Casimir bounds for Fe₆Gd₂ as an 8-site fragment of the face-centred cubic lattice

Sites 1, 8 are Gd³⁺ (s = 7/2); sites 2…7 are Fe³⁺ (s = 5/2). H = Σ J Sᵢ·Sⱼ over 13 bonds (model values, cm⁻¹):
J = 10 on 2–3, 2–5, 2–6, 3–4, 3–5, 3–6, 3–7, 4–6, 4–7, 5–6, 6–7
J = 1 on 1–3, 6–8
Bound E₀, the lowest of its 2,985,984 energies, by splitting H into solvable pieces.

Bounds are rounded outwards (lower ones down, upper ones up). Gaps, the slack and its shares come from the printed numbers.

If H is a sum of pieces, E₀ is at least the sum of their lowest eigenvalues. S(A) sums the spins on the sites A, so S(A)² = Σ s(s+1) + 2Σ Sᵢ·Sⱼ. Two such spins of sizes a and b, coupled to c (written a ⊗ b → c), have S(A)·S(B) = [c(c+1) − a(a+1) − b(b+1)]/2. Images are under the 16 symmetries generated by (4 7), (1 8)(3 6) and (2 4)(5 7).

Minimizing each bond, E₀ ≥ −2×(5/2)×(7/2 + 1) − 11×10×(5/2)×(5/2 + 1) = −985. That would need S₃·S(1,2,4,5,6,7) = −11.25 − 5×8.75 = −55, below its minimum −42.5.

A star is a site with some of its neighbours. A linear program shares the couplings among stars:
  S₃·S(1,2,4,5,6,7) ≥ −(5/2)×(16 + 1) = −42.5; likewise S₆·S(2,3,4,5,7,8)
  4 S₃·S(2,4,5,6,7) ≥ −4×(5/2)×(25/2 + 1) = −135; likewise S₆·S(2,3,4,5,7)
  5 S₂·S(3,5,6) ≥ −5×(5/2)×(15/2 + 1) = −106.25; likewise S₄·S(3,6,7), S₅·S(2,3,6) and S₇·S(3,4,6)
Pairs in several pieces get their full J: 5 + 4 + 1 = 10 on 2–3; 2×5 = 10 on 2–5; 2×4 + 2×1 = 10 on 3–6 (and pairs equivalent by symmetry). So E₀ ≥ −2×42.5 − 2×135 − 4×106.25 = −780. No weights do better: ⟨Sᵢ·Sⱼ⟩ = −8.75 on 1–3, 2–5, 3–6, 4–7, 6–8; −6.25 on 2–3, 2–6, 3–4, 3–5, 3–7, 4–6, 5–6, 6–7 obeys all such inequalities at this energy. But it makes S(2,3,5,6)² = 35 + 2×(−4×6.25 − 2×8.75) = −50, below its minimum 0.

Adding triangles and tetrahedra:
  5 S(2,3,5,6)² ≥ 0; likewise S(3,4,6,7)²
  S₁·S₃ ≥ −(5/2)×(7/2 + 1) = −11.25; likewise S₆·S₈
  −10 S₃·S₆ ≥ −10×(5/2)×(5/2) = −62.5
Pairs in several pieces get their full J: 2×10 − 10 = 10 on 3–6 (and pairs equivalent by symmetry). Subtract the squares' s(s+1) terms, 40×8.75 = 350. So E₀ ≥ −2×11.25 − 62.5 − 350 = −435. Bicliques such as S(3,6)·S(2,4,5,7) gain nothing.

S(A)², S(B)² and S(A)·S(B) commute, so mixed pieces are solvable too, bonded or not:
  S₃·S(1,2,4,5,7) + (1/10) S(1,2,4,5,7)² is least at 5/2 ⊗ 25/2 → 10: (−135/4) + (1/10)×(675/4) = −135/8 [2 images]
  9 S(3,6)·S(2,4,5,7) + 5 S(3,6)² + (49/20) S(2,4,5,7)² is least at 5 ⊗ 9 → 4: 9×(−50) + 5×30 + (49/20)×90 = −159/2
  −(7/20) S(2,5)·S(1,4,7) + (3/10) S(2,5)² + (3/40) S(1,4,7)² is least at 0 ⊗ 1/2 → 1/2: −(7/20)×0 + (3/10)×0 + (3/40)×(3/4) = 9/160 [4 images]
  −(39/10) S(2,5)·S(4,7) + (8/5) S(2,5)² + (8/5) S(4,7)² is least at 5 ⊗ 5 → 10: −(39/10)×25 + (8/5)×30 + (8/5)×30 = −3/2
Pairs in several pieces get their full J: 1/5 + 3/20 − 7/20 = 0 on 1–2; 9 + 1 = 10 on 2–3; 49/10 + 2×1/5 − 4×7/20 − 39/10 = 0 on 2–4; 49/10 + 16/5 + 2×3/5 + 2×1/5 + 2×3/20 = 10 on 2–5 (and pairs equivalent by symmetry). Subtract the squares' s(s+1) terms, 30×(35/4) + (1/2)×(63/4) = 2163/8. So E₀ ≥ −2×135/8 − 159/2 + 4×9/160 − 3/2 − 2163/8 = −3849/10.

Any state's mean energy bounds E₀ from above. A collinear state with 3, 6 down frustrates 2–5, 3–6, 4–7 and gives −8×62.5 − 2×8.75 + 3×62.5 = −330. In a coupled state Sᵢ acts as gᵢS(A) (projection theorem), with g = 1 at first. Joining A to B adds the energy K times the product S(A)·S(B), where K = Σ J gᵢgⱼ over the bonds between them:
  Align S(1,8) to 7: g = 1/2.
  Align S(2,4,5,7) to 10: g = 1/4, inner bonds 2×10×6.25 = 125.
  Align S(3,6) to 5: g = 1/2, inner bonds 10×6.25 = 62.5.
  S(2,4,5,7) with S(3,6), 10 ⊗ 5 → 5: product (30 − 110 − 30)/2 = −55, K = 8×10×(1/4)×(1/2) = 10, energy −550; g scales by (110 − 55)/30 = 11/6 and −5/6.
  S(1,8) with S(2…7), 7 ⊗ 5 → 12: product (156 − 56 − 30)/2 = 35, K = 2×1×(−5/12)×(1/2) = −5/12, energy −175/12.
So E₀ ≤ 125 + 62.5 − 550 − 175/12 = −4525/12, with S = 12.

method | certified E₀ | relative gap to −377.63
13 bonds | ≥ −985.00 | 161%
+ 130 stars | ≥ −780.00 | 107%
+ 10 triangles and tetrahedra | ≥ −435.00 | 15%
+ 15 bicliques | ≥ −435.00 | 15%
8 pieces as above | ≥ −384.90 | 1.9%
best mixed pieces found (0.1 s) | ≥ −384.21 | 1.7%
SDP, ⟨O†O⟩ ≥ 0 for O linear in the spins (8 moments, <0.1 s) | ≥ −460.98 | 22%
SDP, O quadratic (73 moments, 0.2 s) | ≥ −380.65 | 0.80%
collinear | ≤ −330.00 | 13%
coupled | ≤ −377.08 | 0.15%
matrix-product state (36 multiplets kept, S = 12, 3 s) | ≤ −377.63 | 0

Uncertified ⟨Sᵢ·Sⱼ⟩, averaged over images, in the matrix-product state (coupled state in brackets): −7.82 (−7.29) on 1–3, −6.87 (−6.88) on 2–3, 6.25 (6.25) on 2–5, 6.24 (6.25) on 3–6. The last split's slack, −377.63 + 384.9 = 7.27, divides among its pieces by how far their means in that state (from unrounded correlations) exceed their minima:
piece | mean | minimum | share with images
9 S(3,6)·S(2,4,5,7) + 5 S(3,6)² + 2.45 S(2,4,5,7)² | −75.06 | −79.5 | 61%
S₃·S(1,2,4,5,7) + 0.1 S(1,2,4,5,7)² | −16.14 | −16.875 | 20%
−0.35 S(2,5)·S(1,4,7) + 0.3 S(2,5)² + 0.075 S(1,4,7)² | 0.394 | 9/160 | 19%
−3.9 S(2,5)·S(4,7) + 1.6 S(2,5)² + 1.6 S(4,7)² | −1.5 | −1.5 | 0%